A quantum dot of 19 unit cubes in two layers

Layer 1:
· · · · A
· · B C D
E F G H I
J K L · ·

Layer 2:
· · · · ·
· · · · ·
M N O P Q
· R S · ·

Layers are stacked along z, with x to the right and y up the page. Bound the lowest eigenvalue λ of the continuum −∇² in the union of A to S, with ψ = 0 on its surface. Is the seven-point finite-difference eigenvalue a bound here?

Bounds are rounded outwards (lower ones down, upper ones up). Gaps come from the printed bounds.

Enlarging the dot lowers λ, so the enclosing 5×4×2 box gives λ ≥ π²(1/25 + 1/16 + 1/4) ≥ 3.479. The ball of the same volume 19, with a radius just under 1.6554, lies lower too (Faber–Krahn), so λ ≥ π²/1.6554² ≥ 3.601. Along a wall-to-wall chord of length ℓ, the kinetic energy is at least π²/ℓ² per unit probability. Summed over the axis-parallel chords through a point, 1/ℓ² is 1/25 + 1/9 + 1/4 = 361/900 in G and I; 1/9 + 1/9 + 1/4 = 17/36 in L; 1/25 + 1/4 + 1/4 = 27/50 in E, F, H, N and O; 1/9 + 1/4 + 1/4 = 11/18 in K; 1/4 + 1/4 + 1/4 = 3/4 in R and S; 1/9 + 1/9 + 1 = 11/9 in B and D; and no less in A, C, J, M, P and Q. So λ ≥ 361π²/900 ≥ 3.958.

A plane section, which costs at least its own lowest level (certified separately), can replace two of the chords. Each cube then pays for its section and for the chord normal to it.

normal | sections and their lower bounds | a cheapest cube | λ ≥
x | BGLOS 4.69; FKNR 4.93; ADIQ 9.35; CHP, EJM 9.58 | G: 4.69 + π²/25 | 5.08
y | EFGHIMNOPQ 2.86; JKLRS 4.69; BCD 10.96; A 19.73 | G: 2.86 + π²/9 | 3.95
z | ABCDEFGHIJKL 2.95; MNOPQRS 4.48 | E: 2.95 + π²/4 | 5.41

The inscribed 2×2×2 box FGKLNORS gives λ ≤ 3π²/4 ≤ 7.403. A better trial state mixes the normalized ground states of four boxes, each extended by zero: u₁ on FGKLNORS (2×2×2, level 7.403), u₂ on EFGHIMNOPQ (5×1×2, level 12.74), u₃ on BCDGHI (3×2×1, level 13.44) and u₄ on EFGJKL (3×2×1, level 13.44). Where they overlap, (∫uᵢuⱼ, ∫∇uᵢ·∇uⱼ) is (0.442, 2.36) for u₁u₂; (0.0356, −0.124) for u₁u₃; (0.486, 2.94) for u₁u₄; (0.263, 1.41) for u₂u₃ and u₂u₄; (0.0346, 0.103) for u₃u₄. These are rounded to the safe side, and ψ = 10u₁ + 2u₂ + u₃ + u₄ has ∫ψ² ≥ 136.2852 and ∫|∇ψ|² ≤ 980.346, so λ ≤ 7.194.

Hersch's method gives each shared face its own number p, and adds p∫ψ² over that face to the energy on one side and −p∫ψ² on the other, which changes nothing in total. Each cube then separates into intervals with these Robin coefficients at their ends (∞ at walls), and λ is at least the lowest cube's level. The table gives each interval's two coefficients and its ground state, with rounded constants and coordinates measured within the cube, and adds up the exact levels, each rounded down.

cube | x ends: ground state | y | z | level ≥
A | (∞, ∞): sin(πx) | (−3.6, ∞): sinh(3.59(1−y)) | (∞, ∞): sin(πz) | 9.86 − 12.93 + 9.86 = 6.79
B | (∞, 0.9): sin(1.99x) | (−2.7, ∞): sinh(2.67(1−y)) | (∞, ∞): sin(πz) | 3.97 − 7.16 + 9.86 = 6.67
C | (−0.9, 1.7): sinh(0.762(1−x) + 0.48) | (−1.8, ∞): sinh(1.68(1−y)) | (∞, ∞): sin(πz) | −0.59 − 2.82 + 9.86 = 6.45
D | (−1.7, ∞): sinh(1.55(1−x)) | (−1.2, 3.6): sinh(1.05(1−y) + 0.30) | (∞, ∞): sin(πz) | −2.42 − 1.10 + 9.86 = 6.34
E | (∞, −1.4): sinh(1.14x) | (0.8, ∞): sin(1.96(1−y)) | (∞, 0.8): sin(1.96z) | −1.31 + 3.83 + 3.83 = 6.35
F | (1.4, −0.1): sin(0.892x + 0.57) | (0.2, ∞): sin(1.69(1−y)) | (∞, 0.1): sin(1.63z) | 0.79 + 2.85 + 2.66 = 6.30
G | (0.1, 1.6): cos(1.07x − 0.093) | (0.4, 2.7): sin(1.38(1−y) + 0.47) | (∞, 0.4): sin(1.79z) | 1.15 + 1.90 + 3.20 = 6.25
H | (−1.6, 1.7): sinh(1.60(1−x) + 1.7) | (∞, 1.8): sin(2.25y) | (∞, 0.8): sin(1.96z) | −2.55 + 5.04 + 3.83 = 6.32
I | (−1.7, ∞): sinh(1.55(1−x)) | (∞, 1.2): sin(2.09y) | (∞, 1.3): sin(2.12z) | −2.42 + 4.37 + 4.49 = 6.44
J | (∞, −2.1): sinh(2.03x) | (∞, −0.8): sin(0.759y) | (∞, ∞): sin(πz) | −4.12 + 0.57 + 9.86 = 6.31
K | (2.1, 0): cos(1.09(1−x)) | (∞, −0.2): sin(1.43y) | (∞, 0.3): sin(1.74z) | 1.19 + 2.05 + 3.03 = 6.27
L | (0, ∞): cos(πx/2) | (∞, −0.4): sin(1.26y) | (∞, −0.1): sin(1.50z) | 2.46 + 1.59 + 2.26 = 6.31
M | (∞, −2.1): sinh(2.03x) | (∞, ∞): sin(πy) | (−0.8, ∞): sin(0.759(1−z)) | −4.12 + 9.86 + 0.57 = 6.31
N | (2.1, −0.1): sin(1.02x + 0.45) | (0.3, ∞): sin(1.74(1−y)) | (−0.1, ∞): sin(1.50(1−z)) | 1.04 + 3.03 + 2.26 = 6.33
O | (0.1, 2): sin(1.14(1−x) + 0.52) | (0.5, ∞): sin(1.84(1−y)) | (−0.4, ∞): sin(1.26(1−z)) | 1.29 + 3.37 + 1.59 = 6.25
P | (−2, 1.7): cosh(2.01(1−x) + 1.2) | (∞, ∞): sin(πy) | (−0.8, ∞): sin(0.759(1−z)) | −4.03 + 9.86 + 0.57 = 6.40
Q | (−1.7, ∞): sinh(1.55(1−x)) | (∞, ∞): sin(πy) | (−1.3, ∞): sinh(0.978(1−z)) | −2.42 + 9.86 − 0.96 = 6.48
R | (∞, 0.1): sin(1.63x) | (∞, −0.3): sin(1.35y) | (−0.3, ∞): sin(1.35(1−z)) | 2.66 + 1.82 + 1.82 = 6.30
S | (−0.1, ∞): sin(1.50(1−x)) | (∞, −0.5): sin(1.17y) | (0.1, ∞): sin(1.63(1−z)) | 2.26 + 1.35 + 2.66 = 6.27

Hence λ ≥ 6.25, set by G and O, which beats the planes' 5.41. Subdividing tightens this. Each row below uses the optimal p on its grid for the lower bound, and Rayleigh–Ritz with piecewise triquadratic functions for the upper one. Graded parts grow as 1:3:5 from both ends.

parts per side | numbers p | functions | lower | upper | gap/upper | time
1 | 29 | 61 | 6.30 | 6.81 | 7.5% | 20 ms
2 equal | 344 | 811 | 6.44 | 6.71 | 4.0% | 80 ms
4 equal | 3200 | 8023 | 6.55 | 6.68 | 1.9% | 1.2 s
4 graded | 3200 | 8023 | 6.585 | 6.669 | 1.3% | 1.2 s
6 graded | 11304 | 28931 | 6.621 | 6.664 | 0.65% | 11 s

On a box, the seven-point Laplacian always underestimates λ. On this region it gives, in floating point:

spacing | inner points | eigenvalue | verdict
1/2 | 61 | 6.657 | inside the enclosure
1/3 | 293 | 6.722 | too high
1/4 | 811 | 6.726 | too high
1/6 | 3161 | 6.713 | too high
1/8 | 8023 | 6.702 | too high

So it is not a lower bound here.